One electron on the bare nuclei of C₄H₃N₃O (SMILES O=Nc1ncccn1)

The 11 nuclei of C₄H₃N₃O are fixed by this idealized Z-matrix, in bohr and degrees:
O1
N2 O1 2.35
C3 N2 2.6 O1 114
N4 C3 2.55 N2 116 O1 180
C5 N4 2.55 C3 117 N2 180
C6 C5 2.6 N4 124 C3 0
C7 C6 2.6 C5 115 N4 0
N8 C7 2.55 C6 123 C5 0
H9 C5 2.05 N4 115 C3 180
H10 C6 2.05 C5 122 N4 180
H11 C7 2.05 C6 121 C5 180
One nonrelativistic electron in ℝ³ has H = −½Δ − Σ Zᵢ/rᵢ in atomic units. We enclose the deepest levels of this ion, C₄H₃N₃O⁵⁵⁺.

Bounds are rounded outwards (lower ones down, upper ones up). Percentages come from the printed numbers.

Near a nucleus Z, the other 10 attract by Φ + U₁ + U₂ + …, where the multipole Uₗ has the angular mean square (Mₗrˡ)²/(2l+1), so M₁ is the field. Its 1s level should be near e = −Z²/2 − Φ. Distances are shown rounded, but all sums use them unrounded.
O1: Φ = 7/2.35 + 6/4.15 + 7/6.45 + 6/8.50 + 6/9.03 + 6/7.42 + 7/4.87 + 1/10.3 + 1/11.0 + 1/8.58 ≈ 9.431, so e ≈ −41.431. The fields, 1.3 from N2, 0.35 from C3, 0.30 from N8, 0.17 from N4 and 6 more, combine to M₁ = 2.14; M₂ = 0.614 and M₃ = 0.231.
N2: Φ = 8/2.35 + 6/2.6 + 7/4.37 + 6/6.69 + 6/7.76 + 6/6.77 + 7/4.48 + 1/8.26 + 1/9.81 + 1/8.38 ≈ 11.776, so e ≈ −36.276. The fields, 1.4 from O1, 0.89 from C3, 0.37 from N4, 0.35 from N8 and 6 more, combine to M₁ = 1.83; M₂ = 0.717 and M₃ = 0.346.
C3: Φ = 8/4.15 + 7/2.6 + 7/2.55 + 6/4.35 + 6/5.16 + 6/4.37 + 7/2.54 + 1/6.16 + 1/7.21 + 1/6.19 ≈ 14.494, so e ≈ −32.494. The fields, 1.1 from N8, 1.1 from N4, 1.0 from N2, 0.46 from O1 and 6 more, combine to M₁ = 0.458; M₂ = 0.787 and M₃ = 0.378.
N4: Φ = 8/6.45 + 7/4.37 + 2×6/2.55 + 6/4.55 + 6/5.13 + 7/4.47 + 1/3.89 + 1/6.40 + 1/7.18 ≈ 12.156, so e ≈ −36.656. The fields, 0.92 from C3, 0.92 from C5, 0.37 from N2, 0.35 from N8 and 6 more, combine to M₁ = 1.89; M₂ = 0.600 and M₃ = 0.247.
C5: Φ = 8/8.50 + 7/6.69 + 6/4.35 + 7/2.55 + 6/2.6 + 6/4.39 + 7/5.09 + 1/2.05 + 1/4.08 + 1/6.29 ≈ 12.055, so e ≈ −30.055. The fields, 1.1 from N4, 0.89 from C6, 0.32 from C3, 0.31 from C7 and 6 more, combine to M₁ = 1.75; M₂ = 0.595 and M₃ = 0.283.
C6: Φ = 8/9.03 + 7/7.76 + 6/5.16 + 7/4.55 + 2×6/2.6 + 7/4.53 + 2×1/4.06 + 1/2.05 ≈ 11.633, so e ≈ −29.633. The fields, 0.89 from C5, 0.89 from C7, 0.34 from N8, 0.34 from N4 and 6 more, combine to M₁ = 1.76; M₂ = 0.526 and M₃ = 0.255.
C7: Φ = 8/7.42 + 7/6.77 + 6/4.37 + 7/5.13 + 6/4.39 + 6/2.6 + 7/2.55 + 1/6.29 + 1/4.09 + 1/2.05 ≈ 12.162, so e ≈ −30.162. The fields, 1.1 from N8, 0.89 from C6, 0.31 from C3, 0.31 from C5 and 6 more, combine to M₁ = 1.76; M₂ = 0.598 and M₃ = 0.286.
N8: Φ = 8/4.87 + 7/4.48 + 6/2.54 + 7/4.47 + 6/5.09 + 6/4.53 + 6/2.55 + 1/7.14 + 1/6.40 + 1/3.91 ≈ 12.539, so e ≈ −37.039. The fields, 0.93 from C3, 0.92 from C7, 0.35 from N4, 0.35 from N2 and 6 more, combine to M₁ = 1.74; M₂ = 0.626 and M₃ = 0.236.

Cutting space into disjoint balls and their exterior, with Neumann conditions, lowers every level. For a nucleus alone in a ball of radius d, the slopes of hydrogen's regular s and p solutions at Zd give floors, in units of Z²: O (d = 0.9) has its first two levels above −0.501×64 and −0.167×64; N (d = 0.8) has its first two levels above −0.503×49 and −0.181×49; C (d = 0.8) has its first two levels above −0.509×36 and −0.193×36; H (d = 0.6) has no level under −2.557. In C3's ball the others attract by at most Σ Z/(distance − 0.8) ≈ 8/3.35 + 7/1.8 + 7/1.75 + 6/3.55 + 6/4.36 + 6/3.57 + 7/1.74 + 1/5.36 + 1/6.41 + 1/5.39, which rounds up to 19.6. The exterior's potential is harmonic, so it is lowest on some ball's surface. For each ball, here are that attraction, the floors under its first two levels, and the floor under the potential on its surface.
ball | others | first | second | surface
O1 | 12.5 | −44.6 | −23.2 | −21.4
N2 | 15.7 | −40.4 | −24.6 | −24.5
C3 | 19.6 | −38.0 | −26.6 | −27.1
N4 | 15.8 | −40.5 | −24.7 | −24.6
C5 | 15.9 | −34.3 | −22.9 | −23.4
C6 | 15.2 | −33.6 | −22.2 | −22.7
C7 | 16.0 | −34.4 | −23.0 | −23.5
N8 | 16.4 | −41.1 | −25.3 | −25.2
H11 (the worst H) | 13.5 | −16.1 | – | −15.2
So at most 8 levels lie under ρ = −27.1, set by C3's surface, and the ground energy is at least −44.6, against −1568 for the united atom.

With that count, Temple's lower bound lies about σ²/(−27.1 − e) under the energy of a trial function with variance σ². A plain 1s has σ² ≈ M₁²/Z² + 9M₂²/2Z⁴ + 45M₃²/Z⁶. The factor 1 + Σ Uₗ(1/(lZ²) + r/((l+1)Z)), over l ≤ L, cancels those multipoles and gains about 9M₁²/4Z⁴ + 15M₂²/2Z⁶ + 525M₃²/8Z⁸.
O1: σ² ≈ 2.14²/64 + 0.614²/910 + 0.231²/5825 ≈ 0.072, and with every remainder bounded it is at most 0.073, costing 0.073/14.3 = 0.0051. Polarizing gains 0.0025 + 1.1×10⁻⁵ + 2.1×10⁻⁷, and leaves σ² ≤ 0.00065, 6.5×10⁻⁵, 5.1×10⁻⁵ for L = 1, 2, 3.
N2: σ² ≈ 1.83²/49 + 0.717²/534 + 0.346²/2614 ≈ 0.069, and with every remainder bounded it is at most 0.070, costing 0.070/9.18 = 0.0076. Polarizing gains 0.0031 + 3.3×10⁻⁵ + 1.4×10⁻⁶, and leaves σ² ≤ 0.0011, 0.00015, 8.3×10⁻⁵ for L = 1, 2, 3.
C3: σ² ≈ 0.458²/36 + 0.787²/288 + 0.378²/1037 ≈ 0.0081, and with every remainder bounded it is at most 0.0083, costing 0.0083/5.39 = 0.0015. Polarizing gains 0.00036 + 0.00010 + 5.6×10⁻⁶, and leaves σ² ≤ 0.0025, 0.00018, 1.8×10⁻⁵ for L = 1, 2, 3.
N4: σ² ≈ 1.89²/49 + 0.600²/534 + 0.247²/2614 ≈ 0.074, and with every remainder bounded it is at most 0.074, costing 0.074/9.56 = 0.0077. Polarizing gains 0.0033 + 2.3×10⁻⁵ + 6.9×10⁻⁷, and leaves σ² ≤ 0.00083, 0.00013, 8.7×10⁻⁵ for L = 1, 2, 3.
C5: σ² ≈ 1.75²/36 + 0.595²/288 + 0.283²/1037 ≈ 0.086, and with every remainder bounded it is at most 0.088, costing 0.088/2.96 = 0.030. Polarizing gains 0.0053 + 5.7×10⁻⁵ + 3.1×10⁻⁶, and leaves σ² ≤ 0.0019, 0.00037, 0.00026 for L = 1, 2, 3.
C6: σ² ≈ 1.76²/36 + 0.526²/288 + 0.255²/1037 ≈ 0.087, and with every remainder bounded it is at most 0.088, costing 0.088/2.53 = 0.035. Polarizing gains 0.0054 + 4.4×10⁻⁵ + 2.5×10⁻⁶, and leaves σ² ≤ 0.0016, 0.00033, 0.00025 for L = 1, 2, 3.
C7: σ² ≈ 1.76²/36 + 0.598²/288 + 0.286²/1037 ≈ 0.087, and with every remainder bounded it is at most 0.088, costing 0.088/3.06 = 0.029. Polarizing gains 0.0054 + 5.7×10⁻⁵ + 3.2×10⁻⁶, and leaves σ² ≤ 0.0019, 0.00037, 0.00026 for L = 1, 2, 3.
N8: σ² ≈ 1.74²/49 + 0.626²/534 + 0.236²/2614 ≈ 0.063, and with every remainder bounded it is at most 0.063, costing 0.063/9.94 = 0.0063. Polarizing gains 0.0028 + 2.5×10⁻⁵ + 6.3×10⁻⁷, and leaves σ² ≤ 0.00086, 9.5×10⁻⁵, 6.5×10⁻⁵ for L = 1, 2, 3.

Lehmann's method treats the 8 functions together: if (H−λ)(H−ρ) is negative on the span of m of them, m levels lie between λ and ρ. Terms between sites are bounded by Cauchy–Schwarz. This and Ritz's upper bounds take 1.2 s of interval arithmetic. The table has each level's enclosure without polarization, its widths before rounding as L grows, and the best enclosure.
level | near | L=0 | widths at L=1, 2, 3 | best | width/Φ
1 | O1 | [−41.4365, −41.4313] | 4×10⁻⁵, 4×10⁻⁶, 3×10⁻⁶ | [−41.433907, −41.433903] | 4×10⁻⁵%
2 | N8 | [−37.0455, −37.0391] | 9×10⁻⁵, 9×10⁻⁶, 6×10⁻⁶ | [−37.042003, −37.041996] | 6×10⁻⁵%
3 | N4 | [−36.6635, −36.6557] | 9×10⁻⁵, 1×10⁻⁵, 8×10⁻⁶ | [−36.659156, −36.659147] | 7×10⁻⁵%
4 | N2 | [−36.2836, −36.2759] | 0.0001, 1×10⁻⁵, 8×10⁻⁶ | [−36.279168, −36.279159] | 8×10⁻⁵%
5 | C3 | [−32.4958, −32.4942] | 0.0004, 3×10⁻⁵, 4×10⁻⁶ | [−32.494709, −32.494704] | 3×10⁻⁵%
6 | C7 | [−30.191, −30.162] | 0.0006, 0.0001, 8×10⁻⁵ | [−30.16785, −30.16776] | 0.0007%
7 | C5 | [−30.085, −30.055] | 0.0006, 0.0001, 8×10⁻⁵ | [−30.06057, −30.06048] | 0.0007%
8 | C6 | [−29.668, −29.632] | 0.0006, 0.0001, 9×10⁻⁵ | [−29.63809, −29.63799] | 0.0009%

The N levels spread over at least 0.762, from N8 up to N2. The C levels spread over at least 2.85, from C3 up to C6. To more digits C6's e is in [−29.6325627, −29.6325626], so level 8 lies between 0.00542 and 0.00553 below it. The balls' −44.6 was 7.6% too low.